Six strictly correlated dipoles in a row of three model atoms

On a continuous line, the density ρ is a sum of normalized peaks, with weights 3 for exp(−|x|), 1 for exp(−|x − 3|) and 2 for exp(−3|x − 7|). Pairs at distance d repel with w = 1/d³. V is the least mean repulsion of any plan, a joint distribution of the six positions with density ρ.

Bounds on the repulsion are rounded outwards (lower ones down, upper ones up). Gaps come from the printed numbers.

Let N(x) be the mean number to the left of x. For falling, convex w, Seidl's plan is optimal (Colombo, De Pascale and Di Marino): draw t uniformly from (0, 1), and put the dipoles where N(x) = t, t + 1, t + 2, t + 3, t + 4 and t + 5. It keeps the count in every interval as steady as whole numbers allow. Here the dipoles' territories meet at x = −0.42, 0.37, 2.05, 5.86 and 7.00.

To bound its energy, cut t into K equal slices. Since w is convex, a pair's mean repulsion in a slice is at least w at its mean distance (Jensen), and at most the chord of w there, drawn across all distances that the positions' ranges allow (w at the least, if they are unbounded). For K = 5, with the chords from unrounded positions:
t | ranges of the positions | mean positions | repulsion ≥ | ≤
0 to 0.2 | −∞ to −2.03, −0.42 to −0.24, 0.37 to 0.57, 2.05 to 2.55, 5.86 to 6.49, 7.00 to 7.08 | −3.0314, −0.3280, 0.4692, 2.3027, 6.2605, 7.0396 | 4.42 | 8.24
0.2 to 0.4 | −2.03 to −1.34, −0.24 to −0.09, 0.57 to 0.83, 2.55 to 2.96, 6.49 to 6.71, 7.08 to 7.18 | −1.6451, −0.1605, 0.6957, 2.7591, 6.6100, 7.1245 | 9.53 | 14.96
0.4 to 0.6 | −1.34 to −0.93, −0.09 to 0.05, 0.83 to 1.14, 2.96 to 3.36, 6.71 to 6.84, 7.18 to 7.31 | −1.1218, −0.0169, 0.9780, 3.1459, 6.7755, 7.2389 | 12.11 | 18.58
0.6 to 0.8 | −0.93 to −0.65, 0.05 to 0.20, 1.14 to 1.55, 3.36 to 4.05, 6.84 to 6.93, 7.31 to 7.55 | −0.782, 0.123, 1.340, 3.669, 6.886, 7.416 | 8.90 | 14.10
0.8 to 1 | −0.65 to −0.42, 0.20 to 0.37, 1.55 to 2.05, 4.05 to 5.86, 6.93 to 7.00, 7.55 to ∞ | −0.529, 0.282, 1.796, 4.837, 6.968, 7.900 | 3.68 | 10.05

Averaging over the slices, with the last upper bound standing for V in gap/V:
K | V ≥ | V ≤ | gap/V | time
1 | 5.15 | no bound | – | 0.02 s
2 | 5.88 | 81.30 | 931% | 0.02 s
5 | 7.728 | 13.186 | 67% | 0.05 s
20 | 8.07 | 8.38 | 3.8% | 0.2 s
100 | 8.0948 | 8.1077 | 0.16% | 0.8 s
500 | 8.09605 | 8.09664 | 0.0073% | 4 s

The dual certificate is the Kantorovich potential u, whose slope at x is the leftward force from the other dipoles when one is at x. With u(−∞) = 0, uncertified and from unrounded positions:
x | ρ | N(x) | the others | u′ | u
−5 | 0.010 | 0.010 | −0.4, 0.4, 2.1, 5.9, 7.0 | 0.01 | 0.02
−4 | 0.028 | 0.028 | −0.4, 0.4, 2.1, 6.0, 7.0 | 0.03 | 0.04
−3 | 0.076 | 0.076 | −0.3, 0.4, 2.2, 6.2, 7.0 | 0.09 | 0.09
−2 | 0.21 | 0.206 | −0.2, 0.6, 2.6, 6.5, 7.1 | 0.38 | 0.28
−1 | 0.56 | 0.561 | 0.0, 1.1, 3.3, 6.8, 7.3 | 2.90 | 1.47
0 | 1.5 | 1.525 | −1.1, 1.0, 3.2, 6.8, 7.3 | 0.54 | 6.88
1 | 0.62 | 2.516 | −1.1, 0.0, 3.2, 6.8, 7.2 | −2.95 | 1.82
2 | 0.39 | 2.981 | −0.4, 0.4, 5.7, 7.0, 8.4 | −0.47 | 0.57
3 | 0.57 | 3.425 | −1.3, −0.1, 0.9, 6.7, 7.2 | −0.16 | 0.30
4 | 0.21 | 3.789 | −0.7, 0.2, 1.5, 6.9, 7.5 | −0.04 | 0.19
5 | 0.085 | 3.925 | −0.5, 0.3, 1.9, 7.0, 7.9 | 0.20 | 0.25
6 | 0.18 | 4.021 | −4.3, −0.4, 0.4, 2.1, 7.0 | 2.86 | 1.14
7 | 3.0 | 4.989 | −0.4, 0.4, 2.0, 5.8, 8.6 | −0.87 | 28.04
8 | 0.15 | 5.946 | −0.5, 0.3, 1.9, 5.3, 7.0 | −2.89 | 1.07

Moving the peaks, with their shapes fixed (K = 200):
centres | V ≥ | V ≤
0, 1.5, 3.5 | 12.4849 | 12.4886
0, 2.25, 5.25 | 9.1422 | 9.1457
0, 4.5, 10.5 | 7.5291 | 7.5325
0, 6, 14 | 7.4160 | 7.4195